Energy bounds for the spin-½ Heisenberg chain with bonds from the substitution A → ABAB, B → AA

An infinite chain has spins Sₙ of length ½ (ħ = 1). A bond of type A adds Sₙ·Sₙ₊₁ to H, and one of type B adds −2 Sₙ·Sₙ₊₁. The letters are those of the infinite word that A → ABAB, B → AA generates. Bound the ground-state energy per site, e.

Bounds are rounded outwards (lower ones down, upper ones up). Gaps come from the printed bounds.

The word begins ABABAAABABAAABABABABABAB. The letter counts transform by [[2, 2], [2, 0]], with leading eigenvalue 1 + √5, so A and B have frequencies (−1 + √5)/2 and (3 − √5)/2. Counting longer words in the substituted ones gives theirs likewise. Share each term equally among the windows of three spins that hold it. H is the sum of the windows' operators, so e is at least the mean of their lowest levels.

bonds | frequency | operator | lowest level
AA | −2 + √5 | 0.5 S₁·S₂ + 0.5 S₂·S₃ | −0.5
AB | (3 − √5)/2 | 0.5 S₁·S₂ − S₂·S₃ | (1 − 2√7)/8 ≈ −0.5364
BA | (3 − √5)/2 | −S₁·S₂ + 0.5 S₂·S₃ | (1 − 2√7)/8 ≈ −0.5364

So e ≥ −0.5279.

On four spins equal shares give −0.5325. Shares may depend on the word, if they still add up along the chain. These optimized and rounded ones do better:

bonds | frequency | operator | lowest level
AAA | (−2 + √5)/2 | 0.3 S₁·S₂ + 0.4 S₂·S₃ + 0.3 S₃·S₄ | −(5 + 2√7)/20 ≈ −0.5146
AAB | (−2 + √5)/2 | 0.3 S₁·S₂ + 0.7 S₂·S₃ − S₃·S₄ | −0.7226
ABA | (3 − √5)/2 | 0 | 0
BAA | (−2 + √5)/2 | −S₁·S₂ + 0.7 S₂·S₃ + 0.3 S₃·S₄ | −0.7226
BAB | (5 − 2√5)/2 | −S₁·S₂ + S₂·S₃ − S₃·S₄ | (1 − 2√7)/4 ≈ −1.0729

So e ≥ −0.5145.

On five spins equal shares give −0.5087. These optimized and rounded ones do better:

bonds | frequency | operator | lowest level
AAAB | (−2 + √5)/2 | 0.1 S₁·S₂ + 0.2 S₂·S₃ + 0.3 S₃·S₄ − 0.3 S₄·S₅ | −0.36382
AABA | (−2 + √5)/2 | 0.3 S₁·S₂ + 0.5 S₂·S₃ − 0.7 S₃·S₄ + 0.1 S₄·S₅ | −0.59955
ABAA | (−2 + √5)/2 | 0.1 S₁·S₂ − 0.7 S₂·S₃ + 0.5 S₃·S₄ + 0.3 S₄·S₅ | −0.59955
ABAB | (5 − 2√5)/2 | 0.1 S₁·S₂ − 0.6 S₂·S₃ + 0.4 S₃·S₄ − 0.4 S₄·S₅ | −0.50903
BAAA | (−2 + √5)/2 | −0.3 S₁·S₂ + 0.3 S₂·S₃ + 0.2 S₃·S₄ + 0.1 S₄·S₅ | −0.36382
BABA | (5 − 2√5)/2 | −0.4 S₁·S₂ + 0.4 S₂·S₃ − 0.6 S₃·S₄ + 0.1 S₄·S₅ | −0.50903

So e ≥ −0.4962.

From above, cut the chain into blocks in symmetrized ground states, so that cut bonds average to zero. For example, open blocks have ground energies −0.750 for A, −0.500 for B, −1.616 for AAA, −1.432 for AAB, −1.732 for ABA and −1.541 for BAB. Optimized cuts give e ≤ −0.37499 for blocks of up to 2 spins, −0.426 for 4, −0.448 for 6, −0.456 for 8, −0.462 for 10, −0.465 for 12 and −0.469 for 14. With up to six, the main blocks are ABABA (71% of the spins), AAABA (18%) and ABAAA (8%). After 6 substitutions A and B become blocks of 1344 and 832 spins that tile the chain with the frequencies of A and B. On them, matrix-product states of bond dimension 16 have energies of at most −648.19 and −401.44, so the mean energy over the mean length gives e ≤ −0.4823.

In the optimized lower bounds below, each window may pass to the next any operator on their common spins, which can beat the shares printed above. A gap is the distance to −0.4823, as a fraction of |e| ≈ 0.4823.

spins | words | equal shares | gap | optimized | gap | time
3 | 3 | −0.5279 | 9.5% | −0.5279 | 9.5% | 0.05 s
4 | 5 | −0.5325 | 10% | −0.5145 | 6.7% | 0.2 s
5 | 6 | −0.5087 | 5.5% | −0.496 | 2.8% | 0.3 s
6 | 7 | −0.511 | 6.0% | −0.493 | 2.2% | 0.5 s
7 | 8 | −0.501 | 3.9% | −0.4859 | 0.75% | 0.9 s
8 | 10 | −0.501 | 3.9% | −0.4848 | 0.52% | 4 s

Hence −0.4848 ≤ e ≤ −0.4823. The lower bound comes from the optimized windows of eight spins in this table, by a separate certificate that is not printed.